Stability against breakup of charges (+2, +1, −1, −1, −1) of masses (3, 3, 1.5, 1.5, 1) in a plane

Five point charges move in a continuous plane, with H = Σ pᵢ²/2mᵢ + Σᵢ<ⱼ qᵢqⱼ/rᵢⱼ and ħ = 1. Particles 1 to 5 have charges +2, +1, −1, −1, −1 and masses 3, 3, 1.5, 1.5, 1. E is the bottom of the spectrum, at zero total momentum, with identical particles symmetric in space. Labels such as 13 name groups of particles. Is there a bound state, and by how much?

All bounds are rounded outwards (lower ones down, upper ones up), with T and the required −V rounded up. Percentages come from the printed numbers and, except the first trial function's, are rounded down.

By the HVZ theorem the continuum starts at the lowest breakup into two fragments. A trial energy proves binding only against lower bounds on those. A fragment with no attraction counts as 0, and a pair with attraction −g/r and ν = 1/mᵢ + 1/mⱼ has −2g²/ν. Triples are bounded below by a verified local energy (Barta) or by their pairs, and quadruples by a splitting into triples. Upper bounds come from Gaussians or from their own breakups. Rounded outwards:
13, 14: g = 2, ν = 1, energy −8
15: g = 2, ν = 4/3, energy −6
23, 24: g = 1, ν = 1, energy −2
25: g = 1, ν = 4/3, energy −1.5
123, 124: [−8.0132, −8.0000], not shown to be below its pair 13
125: [−6.0107, −6.0000], not shown to be below its pair 15
134: [−11.9431, −11.9071], at least 48% below its pair 13
135, 145: [−10.5443, −10.5079], at least 31% below its pair 13
234: [−2.2436, −2.2292], at least 11% below its pair 23
235, 245: [−2.0496, −2.0384], at least 1.9% below its pair 23
1234: [−12.9202, −12.0532]
1235, 1245: [−11.3530, −10.6498]
1345: [−12.6741, −12.0950]
2345: [−2.7566, −2.2292]

The breakups, up to symmetry, are:
fragments | their charges | energy
134 + 25 | 0, 0 | [−13.4431, −13.4071]
135 + 24 | 0, 0 | [−12.5443, −12.5079]
1345 + 2 | −1, +1 | [−12.6741, −12.0950]
1234 + 5 | +1, −1 | [−12.9202, −12.0532]
1235 + 4 | +1, −1 | [−11.3530, −10.6498]
235 + 14 | −1, +1 | [−10.0496, −10.0384]
234 + 15 | −1, +1 | [−8.2436, −8.2292]
123 + 45 | +2, −2 | [−8.0132, −8.0000]
125 + 34 | +2, −2 | [−6.0107, −6.0000]
2345 + 1 | −2, +2 | [−2.7566, −2.2292]
345 + 12 | −3, +3 | 0
The lowest is 134 + 25.

A first trial function is exp(−Σ aᵢⱼrᵢⱼ²), with a₁₃ = a₁₄ = 4.3, a₁₅ = 0.024, a₂₃ = a₂₄ = 0.011, a₂₅ = 0.87 and the rest zero. Its kinetic energy is Σaν ≈ (2 × 4.3 × 1 + 0.024 × 4/3 + 2 × 0.011 × 1 + 0.87 × 4/3) ≈ 9.81. Each ⟨1/r⟩ is √(2π/Ω), where Ω is the pair's resistance in a network of conductances aᵢⱼ: Ω₁₂ = 22.08, Ω₁₃ = Ω₁₄ = 0.2321, Ω₁₅ = 22.02, Ω₂₃ = Ω₂₄ = 22.19, Ω₂₅ = 1.134, Ω₃₄ = 0.4639, Ω₃₅ = Ω₄₅ = 22.15. The potential energy is 2 × 0.5334 − 4 × 5.203 − 2 × 0.5342 − 2 × 0.5321 − 2.354 + 3.680 + 2 × 0.5326 ≈ −19.49. The total, about −9.68, is 28% short of −13.4431.

Sums of such Gaussians, symmetrized and with every aᵢⱼ locally optimized as a random search adds terms, under a growing cap on their widths, give in ball arithmetic the upper bounds U. Margins are relative, and rounded down.
Gaussians | U | margin below −13.4431 | below −13.4071 (no proof) | seconds
1 | −11.02 | −18.1% | −17.9% | 0.08
4 | −13.04 | −3.00% | −2.74% | 0.4
12 | −13.70 | 1.91% | 2.18% | 1.1
35 | −14.1198 | 5.03% | 5.31% | 2.5
100 | −14.2064 | 5.67% | 5.96% | 7.4
300 | −14.2231 | 5.80% | 6.08% | 35

U first passes −13.4431 with 12 Gaussians. The system is bound, by at least 0.780. A separate splitting of H into triples gives E ≥ −18.192, so the binding energy is at most 4.79.

In the last trial state (⟨1/r⟩ is rounded so as to raise the energy, and ⟨r⟩ is uncertified):
pairs | qᵢqⱼ | ⟨1/r⟩ | ⟨r⟩ | ⟨r⟩ of the pair alone
12 | +2 | 2.2300 | 0.638 | –
13, 14 | −2 | 6.2151 | 0.353 | 0.250
15 | −2 | 3.7546 | 0.579 | 0.333
23, 24 | −1 | 2.9311 | 0.620 | 0.500
25 | −1 | 2.8352 | 0.647 | 0.667
34 | +1 | 3.2684 | 0.509 | –
35, 45 | +1 | 2.4466 | 0.687 | –
Its potential energy is thus V ≤ −28.445, and its kinetic energy is found to be T ≤ 11.328/m₁ + 2.3071/m₂ + 5.5289/m₃ + 5.5289/m₄ + 2.3065/m₅. For other masses the same state, best dilated, gives E ≤ −V²/(4T). That proves binding if it's below each breakup whose fragments don't have opposite charges, since a 1/r tail binds any that do. For a fragment of three or more, lighter particles keep the lower bound, and ones f times as heavy at worst multiply it by f. For example:
change | T | E ≤ | those breakups ≥ | verdict
m₁ × 0.8 | 15.168 | −13.335 | −13.444 (134 + 25) | undecided
m₁ × 1.25 | 13.469 | −15.018 | −16.429 (134 + 25) | undecided
m₂ × 0.8 | 14.416 | −14.031 | −13.355 (134 + 25) | bound
m₂ × 1.25 | 14.070 | −14.376 | −13.523 (134 + 25) | bound
m₃ × 0.8 | 15.145 | −13.356 | −13.444 (134 + 25) | undecided
m₃ × 1.25 | 13.487 | −14.998 | −16.429 (134 + 25) | undecided
m₅ × 0.8 | 14.801 | −13.666 | −13.207 (134 + 25) | bound
m₅ × 1.25 | 13.763 | −14.697 | −15.181 (135 + 24) | undecided
m₃ and m₄ × 0.8 | 16.067 | −12.589 | −13.444 (134 + 25) | undecided
m₃ and m₄ × 1.25 | 12.750 | −15.865 | −16.429 (134 + 25) | undecided
At the original masses it's enough that −V ≥ 27.657 > √(4 × 14.224 × 13.4431). The repulsions add up to at most 12.63 and can only raise thresholds, so they could all be 6.2% stronger.